Two-sided bounds for a Dirac particle in the cut-off Coulomb potential

In the continuum in three dimensions (ħ = c = 1, unit mass), the radial Dirac equations are G′ + κG/r = (1 + E − V)F and F′ − κF/r = (1 − E + V)G, with V = −0.4/(r + 0.2). Bound the lowest level above −1 for κ = −1 (1s1/2), κ = −2 (2p3/2) and κ = 1 (2p1/2). Errors are relative to the binding energy 1 − E.

Bounds are rounded outwards (lower ones down, upper ones up). Errors come from the printed numbers.

Eliminating F shows that Q = ∫[(G′ + κG/r)²/(1 + E − V) + (1 − E + V)G²] dr vanishes on an eigenfunction. Its denominator is positive for E > −1, as V ≤ 0. Completing the square with any guess y(r) for −F/G gives Q ≥ ∫(1 + y²)(L − E)G² dr, where L = V + (1 − y² + y′ − 2κy/r)/(1 + y²). So E ≥ inf L. Since Q falls as E rises, any G with Q < 0 at a trial energy under 1 puts a level below it (Talman's minimax). Averages are taken in G². From a simple start, and with coefficients from convex optimization, each step adds the term that does best and can be rounded and proved in interval arithmetic, with near ties going to the shorter formula. A few of the others, picked by rank, are compared with it, using unrounded and uncertified optima. The tables give L at a few radii, the lower bound's error, and the time to round and prove it. Errors are measured from the middle of a validated node count's interval.

Take κ = −1 (1s1/2). As V ≥ −0.4/r, E ≥ √(1 − 0.4²) ≥ 0.9165 (27%).
1. With y = 0.18, L = V + (0.9676 + 0.36/r)/1.0324 ≥ 0.9284, tightest at r ≈ 2.8.
2. Adding 1/(0.5 + r) removes 94% of the error. That gain would be 86% as large with r/(0.25 + r²) and 44% with r e^(−2r). With y = 0.1848 − 0.062/(0.5 + r), y′ + 2y/r = 0.3696/r − 0.248(1 + r)/(r(1 + 2r)²) and L ≥ 0.93393, tightest at r ≈ 1.8 and ∞.
3. Adding r/(0.2 + r) removes 94% of the error. That gain would be 90% as large with r/√(0.25 + r²) and 29% with e^(−0.05r). With y = 0.083 − 0.04133/(0.5 + r) + 0.101162r/(0.2 + r), y′ + 2y/r = 0.166/r − 0.16532(1 + r)/(r(1 + 2r)²) + 0.50581(3 + 10r)/(1 + 5r)² and L ≥ 0.934266, tightest at r ≈ 0.70 and 3.9.
4. Adding e^(−r) removes 59% of the error. That gain would be 89% as large with r/√(4 + r²) and 41% with r/√(400 + r²). With y = 0.083 − 0.0418/(0.5 + r) + 0.101256r/(0.2 + r) + 0.00063e^(−r), y′ + 2y/r = 0.166/r − 0.1672(1 + r)/(r(1 + 2r)²) + 0.50628(3 + 10r)/(1 + 5r)² + 0.00063(2/r − 1)e^(−r) and L ≥ 0.9342792, tightest at r ≈ 2.5.
A node count gives 0.93428844 < E < 0.93428845.
step | L(0.7) | L(2) | L(3.9) | L(6.8) | L(10) | error | time
1 | 0.9909 | 0.9298 | 0.9291 | 0.9314 | 0.9329 | 9.0% | 20 ms
2 | 0.93679 | 0.93394 | 0.93398 | 0.93398 | 0.93398 | 0.55% | 0.1 s
3 | 0.934266 | 0.934292 | 0.934267 | 0.934282 | 0.934303 | 0.034% | 0.2 s
4 | 0.9342900 | 0.9342799 | 0.9342797 | 0.9342797 | 0.9342840 | 0.014% | 0.5 s
G = r e^(−0.34r) has ⟨V⟩ ≈ −0.12196923 and ⟨0.34²/(1.934344 − V)⟩ ≈ 0.05631263, whose sum is below −0.065656, so E ≤ 0.934344 (0.085%). G = r^1.04 e^(−0.356r) has ⟨V⟩ ≈ −0.122982135 and ⟨(0.04/r − 0.356)²/(1.9342931 − V)⟩ ≈ 0.057275161, whose sum is below −0.0657069, so E ≤ 0.9342931 (0.0071%). The Schrödinger equation gives about 0.93552, rest mass included, which these bounds exclude even without the node count.

Take κ = −2 (2p3/2). As V ≥ −0.4/r, E ≥ √(1 − (0.4/2)²) ≥ 0.9797 (5.8%).
1. With y = 0.097, L = V + (0.990591 + 0.388/r)/1.009409 ≥ 0.98058, tightest at r ≈ 9.9.
2. Adding 1/(0.5 + r) removes 97% of the error. That gain would be 98% as large with r/(0.25 + r²). With y = 0.098438 − 0.0264/(0.5 + r), y′ + 4y/r = 0.393752/r − 0.1056(2 + 3r)/(r(1 + 2r)²) and L ≥ 0.9808056, tightest at r ≈ 8.0 and ∞.
3. Adding r/(0.25 + r²) removes 92% of the error. That gain would be 95% as large with r/√(4 + r²). With y = 0.09842 − 0.0151/(0.5 + r) − 0.010998r/(0.25 + r²), y′ + 4y/r = 0.39368/r − 0.0604(2 + 3r)/(r(1 + 2r)²) − 0.043992(5 + 12r²)/(1 + 4r²)² and L ≥ 0.98081237, tightest at r ≈ 4.2 and 15.
A node count gives 0.980812995 < E < 0.980812996.
step | L(3) | L(7.2) | L(12) | L(19) | L(30) | error | time
1 | 0.98449 | 0.98069 | 0.98060 | 0.98075 | 0.98093 | 1.2% | 20 ms
2 | 0.980949 | 0.9808060 | 0.9808072 | 0.9808087 | 0.9808089 | 0.039% | 0.1 s
3 | 0.98081382 | 0.98081249 | 0.98081240 | 0.98081239 | 0.98081247 | 0.0033% | 0.3 s
G = r² e^(−0.19r) has ⟨V⟩ ≈ −0.037071607 and ⟨0.19²/(1.9808202 − V)⟩ ≈ 0.017891745, whose sum is below −0.0191798, so E ≤ 0.9808202 (0.038%). G = r^2.02 e^(−0.196r) has ⟨V⟩ ≈ −0.0378469884 and ⟨(0.02/r − 0.196)²/(1.9808132 − V)⟩ ≈ 0.0186601103, whose sum is below −0.0191868, so E ≤ 0.9808132 (0.0011%).

Take κ = 1 (2p1/2).
1. With y = −0.75/r + 0.04, y′ − 2y/r = 2.25/r² − 0.08/r and L ≥ 0.9697, tightest at r ≈ 6.6.
2. Adding 1/(0.5 + r) removes 99.9% of the error. That gain would be 93% as large with r/(0.25 + r²). With y = −0.68/r + 0.09996 − 0.842/(0.5 + r), y′ − 2y/r = 2.04/r² − 0.19992/r + 3.368(1 + 3r)/(r(1 + 2r)²) and L ≥ 0.980169, tightest at r ≈ 3.0 and 12.
3. Adding r/√(4 + r²) removes 80% of the error. That gain would be 98% as large with 1/(2 + r). With y = −0.726/r + 0.1116 − 0.7969/(0.5 + r) − 0.011614r/√(4 + r²), y′ − 2y/r = 2.178/r² − 0.2232/r + 3.1876(1 + 3r)/(r(1 + 2r)²) + 0.023228(2 + r²)/(4 + r²)^(3/2) and L ≥ 0.9801772, tightest at r ≈ 4.3 and 12.
A node count gives 0.98017929 < E < 0.98017930.
step | L(3) | L(6.7) | L(12) | L(18) | L(30) | error | time
1 | 1.0044 | 0.9697 | 0.9752 | 0.9805 | 0.9861 | 53% | 90 ms
2 | 0.980169 | 0.980177 | 0.980169 | 0.980173 | 0.980182 | 0.052% | 0.2 s
3 | 0.9801900 | 0.9801787 | 0.9801772 | 0.9801786 | 0.9801836 | 0.011% | 0.4 s
G = r² e^(−0.2r) has ⟨V⟩ ≈ −0.03897319 and ⟨(3/r − 0.2)²/(1.980197 − V)⟩ ≈ 0.01916971, whose sum is below −0.019803, so E ≤ 0.980197 (0.089%). G = r^1.91 e^(−0.194r) has ⟨V⟩ ≈ −0.039554430 and ⟨(2.91/r − 0.194)²/(1.9801804 − V)⟩ ≈ 0.019734784, whose sum is below −0.0198196, so E ≤ 0.9801804 (0.0056%).

Without the node counts, the best bounds above put E(−2) − E(−1) between 0.046519 and 0.046534, and E(1) − E(−2) between −0.0006360 and −0.0006319, which fixes the sign of this spin–orbit splitting.